Weighted cluster bounds for the spinless t–V model on the chain at n = 1/2

Spinless fermions move on an infinite one-dimensional lattice. The bonds are j–(j+1). Each site has two bonds.

  H = Σ_bonds [−t T_ij + V q_i q_j],

with T_ij = c†_i c_j + h.c. and q_i = n_i − ½. Here t = 1 and V = 1. There are n = 1/2 fermions per site, and e is the ground-state energy per site. How well do clusters of 2 to 14 sites bound e from below?

Bounds are rounded outwards (lower ones down, upper ones up), and a tiny safety margin can shift even round values. Unless stated otherwise, gaps and percentages come from the printed numbers.

Single bonds. First write H as a sum of two-site operators h.
  1 per cell: h = −T_12 + q_1 q_2. With N = 0 to 2 fermions the lowest levels are 0.25, −1.25 and 0.25.
The minima add, so e ≥ −1.25.

Upper bounds come from trial states. Uncorrelated sites, filled at random, have energy 0. A Hartree–Fock state in a doubled cell (densities that differ by up to 0.17 on equivalent sites) gives e ≤ −0.73879. Matrix-product states of bond dimension 16 and 40 give e ≤ −0.74988 and −0.74999. A gap is the distance from a lower bound to −0.74999, relative to the energy 0.74999 gained over the uncorrelated sites.

Anderson's clusters. Averaging a ground state over the lattice's symmetries keeps its energy and gives equivalent terms equal means. So if a cluster operator h has the same total coefficient, for each type of term, as one cell of H, then e = ⟨h⟩, which is at least the lowest level λ of h over all sectors of particle number. Particle–hole symmetry makes a chemical potential unnecessary. A cluster's means refer to the lowest state of h, or to a mixture if there are several. The table gives the lower bound on e when each total is shared equally, and when the shares are optimized.
row | sites | bonds | largest sector | equal weights | optimized | gap | seconds
(a) | 0 1 2 | 2 | 3 | −0.84308 | −0.84308 | 12% | <0.1
(b) | 0 1 2 3 | 3 | 6 | −0.90406 | −0.84308 | 12% | <0.1
(c) | 0 1 2 3 4 | 4 | 10 | −0.81319 | −0.78935 | 5.2% | <0.1
(d) | 0 1 2 3 4 5 | 5 | 20 | −0.83916 | −0.78935 | 5.2% | <0.1
(e) | 0 1 2 3 4 5 6 | 6 | 35 | −0.79793 | −0.77176 | 2.9% | 0.1
(f) | 0 1 2 3 4 5 6 7 | 7 | 70 | −0.81236 | −0.77176 | 2.9% | 0.2
(g) | 0 1 2 3 4 5 6 7 8 | 8 | 126 | −0.78863 | −0.76381 | 1.8% | 0.2
(h) | 0 1 2 3 4 5 6 7 8 9 | 9 | 252 | −0.79784 | −0.76381 | 1.8% | 0.4
(i) | 0 1 2 3 4 5 6 7 8 9 10 11 | 11 | 924 | −0.78876 | −0.75955 | 1.3% | 1
(j) | 0 1 2 3 4 5 6 7 8 9 10 11 12 13 | 13 | 3432 | −0.78256 | −0.75700 | 0.93% | 5
With equal weights (b), (d), (f), (h) and (i) each lose to some smaller cluster. Optimized, (e) with 7 sites beats every equal-weight row.

Number the sites as listed, from 1. Row (b) has bonds 12 23 34. Its optimized weights round to
  h = −0.47(T_12 + T_34)/2 − 0.53 T_23 + 0.61(q_1 q_2 + q_3 q_4)/2 + 0.39 q_2 q_3.
With 0, 1, 2, … fermions the lowest levels are about 0.25, −0.70, −0.843, −0.70, 0.25. The proved minimum gives e ≥ −0.84308.

Row (c) has bonds 12 23 34 45. Its optimized weights round to
  h = −0.33(T_12 + T_45)/2 − 0.67(T_23 + T_34)/2 + 0.36(q_1 q_2 + q_4 q_5)/2 + 0.64(q_2 q_3 + q_3 q_4)/2.
The levels are about 0.25, −0.53, −0.789, −0.789, −0.53, 0.25. The proved minimum gives e ≥ −0.78936. A separate certificate, not shown, has less rounded coefficients, and its own minimum over all particle numbers gives −0.78935.

Row (g) has bonds 12 23 34 45 56 67 78 89. In its certificate, h is the sum over rows of the coefficient times the average of the operators.
operators | equal share | mean at equal shares (uncertified) | optimized coefficient, rounded
T_ij, total −1:
  T_12, T_89 | 1/4 | 0.84 | −0.08
  T_23, T_78 | 1/4 | 0.49 | −0.2
  T_34, T_67 | 1/4 | 0.69 | −0.32
  T_45, T_56 | 1/4 | 0.60 | −0.4
q_i q_j, total 1:
  q_1 q_2, q_8 q_9 | 1/4 | −0.19 | 0.09
  q_2 q_3, q_7 q_8 | 1/4 | −0.09 | 0.19
  q_3 q_4, q_6 q_7 | 1/4 | −0.14 | 0.33
  q_4 q_5, q_5 q_6 | 1/4 | −0.12 | 0.39
The levels are about 0.25, −0.26, −0.56, −0.71, −0.764, −0.764, −0.71, −0.56, −0.26, 0.25. The proved minimum gives e ≥ −0.76390. A separate certificate with less rounded coefficients gives −0.76381. Equal weights let ⟨T_12⟩ exceed ⟨T_23⟩ by 0.35, and the optimum brings both to about 0.64.

Reweighting (g) gains 0.02482, or 64% of its gap at equal weights. By the unrounded bounds of separate runs, reweighting only T_ij gives 89% of that gain and only q_i q_j gives 66%.

The gap 0.01382 of (g) splits among the terms of H by the difference of their uncertified means:
term | coefficient per site | mean in the bound | in the best trial state | part of the gap
T_ij | −1 | 0.6357 | 0.6250 | 0.0107
q_i q_j | 1 | −0.1281 | −0.1250 | 0.0031

Result: −0.75700 ≤ e ≤ −0.74999, a gap of 0.93%. The lower bound comes from row (j), by a separate certificate that is not shown. The best mean-field energy found, −0.73879, is too high by 0.01120 to 0.01821.